Overlapping pair projectors on a graph of six sites and nine bonds

Each site has d states, and Pᵢⱼ projects two sites on the pair state (i,j) = Σₖ|kk⟩/√d. Enclose the lowest eigenvalue E₀ of
  (a) H = −2P₁₂ − 3P₁₃ − P₁₄ − 2P₂₅ − P₃₄ − 2P₃₆ − P₄₅ − P₄₆ − 3P₅₆, with d = 3
  (b) H = −P₁₂ − 2P₁₃ − 3P₁₄ − P₂₅ − P₃₄ − 2P₃₆ − 3P₄₅ − P₄₆ − 2P₅₆, with d = 5
  (c) H = −P₁₂ − P₁₃ − P₁₄ − P₂₅ − P₃₄ − P₃₆ − P₄₅ − P₄₆ − P₅₆, with d = 5

Bounds, including intermediate ones, are rounded outwards (lower ones down, upper ones up). Percentages come from the rounded numbers as printed.

(a) Giving each term its own lowest eigenvalue, E₀ ≥ −16. Two projectors that share a site obey PP′P = P/d², so their ranges overlap by 1/d. Divide each bond's coupling into weights w for its two ends. Around one site, Σ wP is then at most the top eigenvalue of the Gram matrix with diagonal w and other entries √(ww′)/d. That matrix is diagonal plus rank one, so a number λ, no less than any w, is at least that eigenvalue if Σ w/(dλ − (d − 1)w) ≤ 1. Split −H into the left sides of
  2P₁₂ + 2P₁₃ + P₁₄ ≤ 2.91, as 2/4.73 + 2/4.73 + 1/6.73 ≤ 0.9943
  P₁₃ + P₃₄ + P₃₆ ≤ 5/3, as 1/3 + 1/3 + 1/3 = 1
  2P₂₅ + P₄₅ + 2P₅₆ ≤ 2.91, as 2/4.73 + 1/6.73 + 2/4.73 ≤ 0.9943
  P₃₆ + P₄₆ + P₅₆ ≤ 5/3, as 1/3 + 1/3 + 1/3 = 1
So E₀ ≥ −1373/150 ≥ −9.1534.

For an upper bound, take a + b + c with a = (1,2)(3,4)(5,6), b = (1,3)(2,4)(5,6), c = (1,3)(2,5)(4,6). Two such products, drawn together, form loops, and overlap by d^(loops − pairs). Pᵢⱼ multiplies that by 1 if i and j are an odd number of steps apart on a loop, by 1/d if an even number, and by 1/d² if on different loops. So
  ⟨a|H|a⟩ = −(6 + 10/9) = −64/9
  ⟨a|b⟩ = 1/3, ⟨a|H|b⟩ = −(1/3)(9 + 1/3 + 6/9) = −10/3
  ⟨a|c⟩ = 1/9, ⟨a|H|c⟩ = −(1/9)(12 + 4/3) = −40/27
  ⟨b|H|b⟩ = −(6 + 10/9) = −64/9
  ⟨b|c⟩ = 1/3, ⟨b|H|c⟩ = −(1/3)(9 + 1/3 + 6/9) = −10/3
  ⟨c|H|c⟩ = −(6 + 10/9) = −64/9
and ⟨H⟩ = [−64/9 + 2·(−10/3) + 2·(−40/27) − 64/9 + 2·(−10/3) − 64/9]/[1 + 2·(1/3) + 2·(1/9) + 1 + 2·(1/3) + 1] = −1016/123 ≤ −8.2601.

Hence −9.1534 ≤ E₀ ≤ −8.2601, a gap of 14% of the trial energy's depth below the spectrum's mean (at −16/9). Numerically (uncertified) E₀ ≈ −8.7824, so the upper bound has 58% of the slack.

(b) Term by term, E₀ ≥ −16. Split −H into the left sides of
  P₁₂ + P₁₃ + P₁₄ ≤ 1.4, as 1/3 + 1/3 + 1/3 = 1
  P₁₃ + (1/2)P₃₄ + P₃₆ ≤ 1.26, as 1/2.3 + 0.5/4.3 + 1/2.3 ≤ 0.9859
  2P₁₄ + (1/2)P₃₄ + 2P₄₅ + (1/2)P₄₆ ≤ 2.49, as 2/4.45 + 0.5/10.45 + 2/4.45 + 0.5/10.45 ≤ 0.9946
  P₂₅ + P₄₅ + P₅₆ ≤ 1.4, as 1/3 + 1/3 + 1/3 = 1
  P₃₆ + (1/2)P₄₆ + P₅₆ ≤ 1.26, as 1/2.3 + 0.5/4.3 + 1/2.3 ≤ 0.9859
So E₀ ≥ −7.81.

For an upper bound, take a + b with a = (1,2)(3,6)(4,5), b = (1,4)(2,5)(3,6). So
  ⟨a|H|a⟩ = −(6 + 10/25) = −32/5
  ⟨a|b⟩ = 1/5, ⟨a|H|b⟩ = −(1/5)(10 + 6/25) = −256/125
  ⟨b|H|b⟩ = −(6 + 10/25) = −32/5
and ⟨H⟩ = [−32/5 + 2·(−256/125) − 32/5]/[1 + 2·(1/5) + 1] = −7.04.

Hence −7.81 ≤ E₀ ≤ −7.04, a gap of 12% of the trial energy's depth below the spectrum's mean (at −16/25).

(c) Term by term, E₀ ≥ −9. Split −H into the left sides of
  (1/2)P₁₂ + (1/2)P₁₃ + (1/2)P₁₄ ≤ 0.7, as 0.5/1.5 + 0.5/1.5 + 0.5/1.5 = 1
  (1/2)P₁₂ + (1/2)P₂₅ ≤ 0.6, as 0.5/1 + 0.5/1 = 1
  (1/2)P₁₃ + (1/2)P₃₄ + (1/2)P₃₆ ≤ 0.7, as 0.5/1.5 + 0.5/1.5 + 0.5/1.5 = 1
  (1/2)P₁₄ + (1/2)P₃₄ + (1/2)P₄₅ + (1/2)P₄₆ ≤ 0.8, as 0.5/2 + 0.5/2 + 0.5/2 + 0.5/2 = 1
  (1/2)P₂₅ + (1/2)P₄₅ + (1/2)P₅₆ ≤ 0.7, as 0.5/1.5 + 0.5/1.5 + 0.5/1.5 = 1
  (1/2)P₃₆ + (1/2)P₄₆ + (1/2)P₅₆ ≤ 0.7, as 0.5/1.5 + 0.5/1.5 + 0.5/1.5 = 1
So E₀ ≥ −21/5 = −4.2.

For an upper bound, take a + b + c with a = (1,2)(3,4)(5,6), b = (1,2)(3,6)(4,5), c = (1,4)(2,5)(3,6). So
  ⟨a|H|a⟩ = −(3 + 6/25) = −81/25
  ⟨a|b⟩ = 1/5, ⟨a|H|b⟩ = −(1/5)(5 + 1/5 + 3/25) = −133/125
  ⟨a|c⟩ = 1/25, ⟨a|H|c⟩ = −(1/25)(7 + 2/5) = −37/125
  ⟨b|H|b⟩ = −(3 + 6/25) = −81/25
  ⟨b|c⟩ = 1/5, ⟨b|H|c⟩ = −(1/5)(5 + 4/25) = −129/125
  ⟨c|H|c⟩ = −(3 + 6/25) = −81/25
and ⟨H⟩ = [−81/25 + 2·(−133/125) + 2·(−37/125) − 81/25 + 2·(−129/125) − 81/25]/[1 + 2·(1/5) + 2·(1/25) + 1 + 2·(1/5) + 1] = −1813/485 ≤ −3.7381.

Hence −4.2 ≤ E₀ ≤ −3.7381, a gap of 14% of the trial energy's depth below the spectrum's mean (at −9/25).